NH⁷⁺ at a bond length of 3, 5fσ state: a lower bound for an excited state, by cutting at its nodes

An electron moves around two fixed nuclei on the z axis: A, of charge 7, at z = −1.5, and B, of charge 1, at z = 1.5. Its distances are a from A and b from B. In atomic units, without the constant Coulomb energy between A and B,
  H = −∇²/2 + V, with V = −7/a − 1/b.
Use the prolate spheroidal coordinates λ = (a + b)/3 and μ = (a − b)/3, and let p = λ² − μ², so that λ ≥ 1, −1 ≤ μ ≤ 1 and V = 4μ/p − 16λ/(3p). The eigenfunctions with angular momentum 0 about the axis can be taken to be a function of λ times a function of μ. E is the energy of the one with one node in λ and three nodes in μ, named here by its united-atom limit. Numerically, E ≈ −1.40529 (computed). The task is to prove E ≥ −1.41 without a basis set.

On functions of λ and μ, 4.5p(H + 1.41) acts as the sum of
  L = −(λ² − 1)∂²/∂λ² − 2λ∂/∂λ + 6.345λ² − 24λ and
  M = −(1 − μ²)∂²/∂μ² + 2μ∂/∂μ + 18μ − 6.345μ².
Let F be L's eigenvalue with one node, and G be M's with three nodes. If −1.41 is replaced by a higher energy, F + G falls, because p > 0, and it vanishes at E. So the claim is that F + G ≥ 0. Numerically F ≈ −12.3124 and G ≈ 12.3736, so the two lower bounds can afford to lose 0.0612 between them.

To bound an eigenvalue with n nodes, cut the range at any n points. Vanishing there is n conditions, so by the min–max principle the eigenvalue is at least the lowest of the pieces' own lowest eigenvalues, for functions that vanish at the cuts. Nothing is lost if the cuts are at the true nodes. By Barta's inequality, a piece's lowest eigenvalue is at least the infimum of w = Lφ/φ, or Mφ/φ, for any smooth φ that is positive inside it. Take φ to be exp(−S) times a factor that vanishes at the cuts, with separate coefficients in S on each piece. Each round works on one variable, and first tries moving its cuts, if any are free to move. If there are none, or that wins back too little of the loss, it adds a term instead. The terms to try are drawn at random from a short list, with some constants sized from the computed mean of λ on its outermost piece. They are judged by the total over the pieces, since moving the cuts can share out a gain. Optimized values are only computed. The losses come from the printed numbers, as does the final percentage, which is rounded up.

A hydrogen-like 5f orbital with this energy has its radial node at r ≈ 2.38. At that distance from the axis in the midplane, λ = √(1 + 4r²/9), so first cut at λ = 1.9.
On 1 ≤ λ ≤ 1.9, with φ = (1.9 − λ) exp(−αλ),
  w = −α²(λ² − 1) + (2α − 24)λ + 6.345λ² − 2α(λ² − 1)/(1.9 − λ) + 2λ/(1.9 − λ).
The best choice is α ≈ 0.258, for which inf w ≈ −16.1.
On λ ≥ 1.9, with φ = (λ − 1.9) exp(−αλ),
  w = −α²(λ² − 1) + (2α − 24)λ + 6.345λ² + 2α(λ² − 1)/(λ − 1.9) − 2λ/(λ − 1.9).
The best choice is α ≈ 1.51, for which inf w ≈ −7.9.

First cut μ at the nodes of the united atom's spherical harmonic, μ = −0.77, 0 and 0.77.
On −1 ≤ μ ≤ −0.77, with φ = (−0.77 − μ) exp(−αμ),
  w = −α²(1 − μ²) + (18 − 2α)μ − 6.345μ² − 2α(1 − μ²)/(−0.77 − μ) − 2μ/(−0.77 − μ).
The best choice is α ≈ 1.89, for which inf w ≈ −11.9.
On −0.77 ≤ μ ≤ 0, with φ = −μ(0.77 + μ) exp(−αμ),
  w = −α²(1 − μ²) + (18 − 2α)μ − 6.345μ² + (−2 + 1.54μ + 6μ²)/(μ(0.77 + μ)) − 2α(1 − μ²)(−0.77 − 2μ)/(μ(0.77 + μ)).
The best choice is α ≈ 1.2987, for which inf w ≈ 1.9.
On 0 ≤ μ ≤ 0.77, with φ = μ(0.77 − μ) exp(−αμ),
  w = −α²(1 − μ²) + (18 − 2α)μ − 6.345μ² − (−2 − 1.54μ + 6μ²)/(μ(0.77 − μ)) + 2α(1 − μ²)(0.77 − 2μ)/(μ(0.77 − μ)).
The best choice is α ≈ −0.593, for which inf w ≈ 17.2.
On 0.77 ≤ μ ≤ 1, with φ = (μ − 0.77) exp(−αμ),
  w = −α²(1 − μ²) + (18 − 2α)μ − 6.345μ² + 2α(1 − μ²)/(μ − 0.77) + 2μ/(μ − 0.77).
The best choice is α ≈ −1.38, for which inf w ≈ 22.9.

Round 1. The bounds lose 3.8 on F and 24 on G, so work on G. The lowest piece is −1 ≤ μ ≤ −0.77. A piece's level rises as it shrinks, so adjust the cuts numerically, towards equal bounds. Rounded, the new cuts are at μ = −0.921, −0.568 and 0.107, and inf w on the pieces is 11.69, 11.65, 11.71 and 11.68.

Round 2. The bounds lose 3.8 on F and 0.72 on G, so work on F. The lowest piece is 1 ≤ λ ≤ 1.9. A piece's level rises as it shrinks, so adjust the cut numerically, towards equal bounds. Rounded, the new cut is at λ = 1.56, and inf w on the pieces is −13.26 and −13.22.

Round 3. The bounds lose 0.95 on F and 0.72 on G, so work on F. An attempt to move the cut gains little. The piece whose bound is furthest below its own computed level is λ ≥ 1.56, where the best S is about 1.57λ, for which w is 21.48, −10.23, −13.17, −7.47 and 41.95 at λ = 1.6, 1.9, 2.4, 3.6 and 6.1. Try another term in S:
  term | inf w on each piece
  1/λ | −12.94, −11.94
  ln(1 + λ) | −12.92, −11.84
  1/(3 + λ) | −12.93, −11.71
  ln(λ) | −12.91, −11.53
  1/(1 + λ) | −12.90, −11.56
Keep ln(λ), which has the highest total, so that S = αλ + β ln(λ).

Round 4. The bounds lose 0.60 on F and 0.72 on G, so work on G. An attempt to move the cuts gains little. The piece whose bound is furthest below its own computed level is −0.568 ≤ μ ≤ 0.107, where the best S is about 0.9μ, for which w is 54.26, 13.89, 11.79, 14.26 and 26.43 at μ = −0.53, −0.39, −0.23, −0.08 and 0.05. Try another term in S:
  term | inf w on each piece
  μ⁶ | 11.93, 11.87, 12.22, 11.77
  μ⁴ | 11.94, 11.93, 13.18, 11.83
  μ³ | 11.94, 11.98, 13.73, 11.89
  ln(2 + μ) | 11.94, 11.96, 13.37, 12.00
  ln(1 + μ²) | 11.82, 11.99, 12.75, 12.07
Keep μ³, which has the highest total, so that S = αμ + βμ³.

Round 5. The bounds lose 0.60 on F and 0.48 on G, so work on F. The lowest piece is 1 ≤ λ ≤ 1.56. A piece's level rises as it shrinks, so adjust the cut numerically, towards equal bounds. Rounded, the new cut is at λ = 1.516, and inf w on the pieces is −12.388 and −12.377.

Round 6. The bounds lose 0.076 on F and 0.48 on G, so work on G. The lowest piece is 0.107 ≤ μ ≤ 1. A piece's level rises as it shrinks, so adjust the cuts numerically, towards equal bounds. Rounded, the new cuts are at μ = −0.9215, −0.5708 and 0.1402, and inf w on the pieces is 12.174, 12.153, 12.159 and 12.161.

Round 7. The bounds lose 0.076 on F and 0.22 on G, so work on G. An attempt to move the cuts gains little. The piece whose bound is furthest below its own computed level is −0.5708 ≤ μ ≤ 0.1402, where the best S is about 1.0057μ − 1.3μ³, for which w is 19.63, 12.18, 12.24, 12.35 and 18.60 at μ = −0.54, −0.38, −0.22, −0.06 and 0.08. Try another term in S:
  term | inf w on each piece
  1/(2 − μ) | 12.196, 12.283, 12.212, 12.260
  ln(2 − μ) | 12.196, 12.283, 12.209, 12.193
  ln(1 + μ²) | 12.196, 12.286, 12.197, 12.382
  μ² | 12.195, 12.281, 12.206, 12.370
  μ⁶ | 12.195, 12.267, 12.180, 12.286
Keep ln(1 + μ²), which has the highest total, so that S = αμ + βμ³ + γ ln(1 + μ²).

Round 8. The bounds lose 0.076 on F and 0.18 on G, so work on G. The lowest piece is −1 ≤ μ ≤ −0.9215. A piece's level rises as it shrinks, so adjust the cuts numerically, towards equal bounds. Rounded, the new cuts are at μ = −0.9218, −0.572 and 0.1344, and inf w on the pieces is 12.335, 12.342, 12.334 and 12.337.

Round 9. The bounds lose 0.076 on F and 0.040 on G, so work on F. An attempt to move the cut gains little. The piece whose bound is furthest below its own computed level is λ ≥ 1.516, where the best S is about 2.29371λ − 1.707 ln(λ), for which w is −12.066, −12.126, −12.328, −11.660 and −2.413 at λ = 1.6, 1.8, 2.3, 3.6 and 6. Try another term in S:
  term | inf w on each piece
  1/(3 + λ) | −12.376, −12.236
  ln(3 + λ) | −12.377, −12.285
  1/λ | −12.376, −12.239
  1/(1 + λ) | −12.376, −12.356
Keep 1/(3 + λ), which has the highest total, so that S = αλ + β ln(λ) + γ/(3 + λ).

Round 10. The bounds lose 0.064 on F and 0.040 on G, so work on F. The lowest piece is 1 ≤ λ ≤ 1.516. A piece's level rises as it shrinks, so adjust the cut numerically, towards equal bounds. Rounded, the new cut is at λ = 1.51112, and inf w on the pieces is −12.3133 and −12.3132.

The bounds are now about −12.3133 and 12.3338, whose sum is safely positive. So it is enough to prove F ≥ −12.32 and G ≥ 12.32. On each piece, try subsets of the terms, and keep the fewest that leave room for rounding. Round their coefficients one at a time, optimizing the rest again. With these rounded coefficients, each piece's inequality is one for a polynomial on an interval, and is proved by Bernstein subdivision:
  1 ≤ λ ≤ 1.51112: φ = (1.51112 − λ) exp(−S) with S = 2.453λ − 0.74 ln(λ) + 16/(3 + λ) gives w ≥ −12.32
  λ ≥ 1.51112: φ = (λ − 1.51112) exp(−S) with S = 2.399λ − 0.88 ln(λ) + 13/(3 + λ) gives w ≥ −12.32
  −1 ≤ μ ≤ −0.9218: φ = (−0.9218 − μ) exp(−S) with S = 48.55μ − μ³ + 40 ln(1 + μ²) gives w ≥ 12.32
  −0.9218 ≤ μ ≤ −0.572: φ = (0.9218 + μ)(−0.572 − μ) exp(−S) with S = 5.37μ − 0.118μ³ + 1.8 ln(1 + μ²) gives w ≥ 12.32
  −0.572 ≤ μ ≤ 0.1344: φ = (0.572 + μ)(0.1344 − μ) exp(−S) with S = 1.094μ − 1.1μ³ + 0.2 ln(1 + μ²) gives w ≥ 12.32
  0.1344 ≤ μ ≤ 1: φ = (μ − 0.1344) exp(−S) with S = −0.32μ + 0.046μ³ + ln(1 + μ²) gives w ≥ 12.32
Hence F + G ≥ 0, and E ≥ −1.41, which is within 0.34% of the computed E.